Casimir inequalities for a spin-½ Heisenberg strip with four sites, one square and one pendant spin per cell

Each cell n ∈ ℤ has spins aₙ, bₙ, cₙ and dₙ of length ½ (ħ = 1), and

H = Σₙ [aₙ·bₙ + aₙ·aₙ₊₁ + bₙ·cₙ + bₙ·bₙ₊₁ + cₙ·dₙ].

Bound the ground-state energy per cell, e, in exact rationals by adding angular momenta.

Bounds and percentage ranges are rounded outwards (lower ends down, upper ends up). The gap and percentages come from the printed bounds.

Averaged over n, let x = ⟨aₙ·bₙ⟩, y = ⟨aₙ·aₙ₊₁⟩, z = ⟨bₙ·cₙ⟩, u = ⟨bₙ·bₙ₊₁⟩ and v = ⟨cₙ·dₙ⟩, so that e = x + y + z + u + v. A block here is two groups of spins, with one coupling inside each and one between them. The pairs in a group of total length A add up to [A(A + 1) − Σs(s + 1)]/2, and groups of lengths A ≥ B have a scalar product in [−B(A + 1), AB]. A block's lowest level is a linear inequality on the means, and a linear program combines these.

Single bonds give x ≥ −3/4, y ≥ −3/4, z ≥ −3/4, u ≥ −3/4 and v ≥ −3/4, so e ≥ −3/4 − 3/4 − 3/4 − 3/4 − 3/4 = −15/4 = −3.75.

Blocks of three spins:
- a₁·(b₁ + a₂) ≥ −½×(1 + 1), so x + y ≥ −1 (the last optimum had −3/2).
- c₁·(b₁ + d₁) ≥ −½×(1 + 1), so z + v ≥ −1 (was −3/2).
- b₂·(b₁ + b₃) ≥ −½×(1 + 1), so u ≥ −1/2 (was −3/4).
Then e = (x + y) + (z + v) + u ≥ −1 − 1 − 1/2 = −5/2 = −2.5. An optimal point is x = −1/2, y = −1/2, z = −1/2, u = −1/2, v = −1/2.

Blocks of four spins:
- a₂·(a₁ + b₂ + a₃) ≥ −½×(3/2 + 1), so x + 2y ≥ −5/4 (was −3/2).
- b₂·(b₁ + a₂ + b₃) ≥ −½×(3/2 + 1), so x + 2u ≥ −5/4 (was −3/2).
Then e = (1/2)(x + 2y) + (1/2)(x + 2u) + (z + v) ≥ −5/8 − 5/8 − 1 = −9/4 = −2.25. An optimal point is x = −1/4, y = −1/2, z = −1/4, u = −1/2, v = −3/4. Such blocks of five or six gain nothing in x, y, z, u and v alone.

All two-group blocks of up to six among nine consecutive spins (ordered a₁, b₁, c₁, d₁, a₂, …), with 26 unknowns, stay at −9/4.

From above, take products of blocks in which two groups at full length are coupled to their least total spin. The projection theorem gives the moments, and a bond between blocks has their product. Periods of 1 and 2 cells were searched.
- Single spins, repeated every two cells: point a₁, c₁, b₂, d₂ up and b₁, d₁, a₂, c₂ down. Then x = −1/4, y = −1/4, z = −1/4, u = −1/4 and v = −1/4, so e ≤ −5/4 = −1.25.
- Pairs, repeated every cell: couple a₁ with b₁ to a singlet, so that ⟨a₁·b₁⟩ = −3/4; likewise c₁ with d₁. Then x = −3/4, y = 0, z = 0, u = 0 and v = −3/4, so e ≤ −3/2 = −1.5.
- Up to five spins, repeated every two cells: couple a₁ + b₂ (spin 1) with b₁ + a₂ (spin 1) to a singlet, so that, for example, ⟨a₁·b₁⟩ = −1/2; couple c₁ with d₁ to a singlet, so that ⟨c₁·d₁⟩ = −3/4; likewise c₂ with d₂. Then x = −1/2, y = (−1/2 + 0)/2 = −1/4, z = 0, u = (−1/2 + 0)/2 = −1/4 and v = −3/4, so e ≤ −7/4 = −1.75.

Numerically, locally translation-invariant density matrices on 11 spins certify e ≥ −2.089 (1 s for the best cluster tried), and a matrix-product state of bond dimension 32 certifies e ≤ −2.005 (0.9 s). The gap between the rational bounds −9/4 and −7/4 is 0.500, about 25% of |e| ≈ 2.005. By the numerical bounds, the rational lower bound's own error is 32 to 49% of that gap.

The matrix-product state has x = −0.423, y = −0.353, z = −0.218, u = −0.320 and v = −0.692 (uncertified). Its excess over −9/4, which includes its own error, is the sum of each inequality's slack times its multiplier:

inequality | slack | multiplier | product
x + 2y ≥ −5/4 | 0.121 | 1/2 | 0.061
x + 2u ≥ −5/4 | 0.187 | 1/2 | 0.094
z + v ≥ −1 | 0.090 | 1 | 0.090

These products, from the rounded means, add up to 0.245.

With coupling J on the v bonds, e = x + y + z + u + Jv. Other blocks then matter too:
- b₁·(c₁ + b₂) ≥ −½×(1 + 1), so z + u ≥ −1.
- b₁·(a₁ + c₁ + b₂) ≥ −½×(3/2 + 1), so x + z + u ≥ −5/4.
- b₂·(b₁ + c₂ + b₃) ≥ −½×(3/2 + 1), so z + 2u ≥ −5/4.
- b₂·(b₁ + a₂ + c₂ + b₃) ≥ −½×(2 + 1), so x + z + 2u ≥ −3/2.

J | optimal x, y, z, u, v | e ≥
0 to 1/2 | −1/4, −1/2, −3/4, −1/4, −1/4 | −7/4 − (1/4)J
1/2 to 4 | −1/4, −1/2, −1/4, −1/2, −3/4 | −3/2 − (3/4)J